Bosons with density-assisted hopping on the Shastry–Sutherland lattice at filling 1

Each site of the infinite Shastry–Sutherland lattice (a square lattice with orthogonal diagonals in every second square) holds any number of bosons, n = b†b. A site has 4 square bonds and 1 diagonal bond.
H = −Σ_square K_ij − Σ_diagonal K_ij + Σ u_i, with K_ij = b_i†b_j + 0.2b_i†(n_i + n_j)b_j + h.c. and u = 6n(n − 1).
Bound e, the lowest energy per site at mean density ⟨n⟩ = 1.

Bounds and percentage ranges are rounded outwards (lower ends down, upper ends up). Gaps and other percentages come from the printed numbers.

Anderson's bound writes H as a sum of overlapping cluster Hamiltonians h, each at least its lowest level. Single bonds need no chemical potential here. Each h conserves N = Σ n, so small N can be diagonalized (levels at or near the minimum are rounded down, to certified floors). For the tail of large N, h is bounded by a sum of one-site floors, since K_ij ≤ κ_i + κ_j with κ = 0.8n + 0.4n².
A square bond has h = −K₁₂ + 0.2(u₁ + u₂). On |1, 1⟩, |2, 0⟩ (symmetrized) it is [0, −2.4; −2.4, 2.4]. For N = 0…4 the lowest levels are 0, −1, −1.4833, −1.108, 0.037. For whole n the floor is 0.8n² − 2n ≥ 2n − 4.8 on each end, so h ≥ 2N − 9.6, which is at least 0.4 from N = 5 on.
A diagonal bond has the same h as a square bond.
So e ≥ 2 × (−1.4833) + 1/2 × (−1.4833) ≥ −3.709.

For the star of bonds around a site, let h be 0.55u − 0.39n at the centre, plus the mean of 0.36u + 0.42n − 2K over its 4 square neighbours, plus 0.09u + 0.1n − 0.5K for its diagonal neighbour. For N = 0…9 the lowest levels are 0, −1.288, −1.917, −2.357, −2.653, −2.813, −2.8253, −2.675, −2.357, −1.875, and none is below −1.235 from there to N = 13. For whole n the floor is 2.3n² − 5.69n ≥ n − 4.39 on the centre, 0.34n² − 0.835n ≥ n − 2.445 on each of 4 tips and 0.34n² − 0.84n ≥ n − 2.46 on one tip, so h ≥ N − 16.63, which is at least −2.63 from N = 14 on. The stars add up to H with u replaced by u + 0.13n, so e ≥ −0.13 − 2.8253 ≥ −2.956.

Trial states bound e from above. The best Gutzwiller product of one-site states that was found has probabilities P(0), P(1), … ≈ 0.218, 0.583, 0.181, 0.017, 0.001, <0.001, … with |⟨b⟩| = 0.92. From its unrounded amplitudes, on-site energy 2.8574 and hopping −5.4846 give e ≤ −2.627. Products of clusters of 2 sites, holding all the diagonal bonds, give −2.640. Those of 3 sites, holding 1/3 of the square bonds and 2/3 of the diagonal bonds, give −2.658. Those of 4 sites, holding 1/2 of the square bonds and 1/2 of the diagonal bonds, give −2.669.

In the table, a cluster's bonds first have equal weights within a class, each with its share of its ends. Then each u, n and bond gets its own weight. The chemical potential is optimized for every entry. Sectors up to the listed N (lower for a row's smaller clusters) are certified one by one, on symmetric states, which hold the lowest level by Perron–Frobenius. A star's rim is the bonds among its tips. Gaps from the reweighted bounds to −2.669 are relative to T = 5.46, the size of the hopping energy in the cluster product.
clusters | sites | N ≤ | states in the largest sector | e ≥ (equal) | e ≥ (reweighted) | gap | seconds
bonds | 2, 2 | 24 | 13 | −3.709 | −3.709 | 19% | 0.1
triangles | 3 | 8 | 25 | −3.321 | −3.318 | 12% | 0.07
4-rings + diagonal bonds | 4, 2 | 10 | 47 | −3.272 | −3.251 | 11% | 0.09
two triangles on one bond | 4 | 10 | 91 | −3.141 | −3.137 | 8.6% | 0.1
stars | 6 | 15 | 1333 | −2.963 | −2.956 | 5.3% | 0.5
stars with their rims | 6 | 15 | 5016 | −2.992 | −2.956 | 5.3% | 2

Once averaged over the lattice's symmetries, a state has the same ⟨n⟩, ⟨u⟩ and ⟨K⟩ throughout each class, and reweighting exploits that. The optimum of the equally weighted stars with their rims has these uncertified averages:
part | averages | its best share of the class's u or K
α: 1 site of degree 5 | ⟨n⟩ = 1.00, ⟨u⟩ = 2.55 | 0.55
β: 2 sites of degree 2 | ⟨n⟩ = 1.00, ⟨u⟩ = 2.35 | 0.18
γ: 2 sites of degree 2 | ⟨n⟩ = 1.00, ⟨u⟩ = 2.30 | 0.18
δ: 1 site of degree 3 | ⟨n⟩ = 1.00, ⟨u⟩ = 2.46 | 0.09
2 square bonds α–β | ⟨K⟩ = 2.16 | 0.50
2 square bonds α–γ | ⟨K⟩ = 2.15 | 0.49
1 diagonal bond α–δ | ⟨K⟩ = 2.15 | 1.00
2 square bonds β–δ | ⟨K⟩ = 2.19 | 0.01
1 diagonal bond γ–γ | ⟨K⟩ = 2.18 | <0.01
After reweighting, ⟨u⟩ = 2.50 on sites, ⟨K⟩ = 2.18 on square bonds and ⟨K⟩ = 2.18 on diagonal bonds. Leaving the weights of n, of u or of the bonds unoptimized gives −2.959, −2.990 or −2.988. With all weights free, also making equivalent sites agree on every P(n) up to n = 4 adds nothing visible. At the reweighted optimum (−2.956) the 6-site cluster has N = 6, and P(n) ≈ 0.196, 0.620, 0.173, 0.011, <0.001, … on a site of degree 5, against 0.214, 0.590, 0.179, 0.016, 0.001, <0.001, … in the cluster product. Thus −2.956 ≤ e ≤ −2.669, and the Gutzwiller bound is too high by 0.76% to 6.1% of T.

With the hopping scaled by s, using reweighted stars with their rims:
s | e ≥ | Gutzwiller e ≤ | its largest |⟨b⟩|
1/4 | −0.109 | 0.000 | 0
1/2 | −0.634 | −0.309 | 0.71
3/4 | −1.666 | −1.334 | 0.87
5/4 | −4.366 | −4.051 | 0.95
As e is concave in s, the true hopping energy at s = 1 is at least (−4.366 + 2.669)/0.25 = −6.788 and at most (−2.669 + 0.634)/0.5 = −4.07.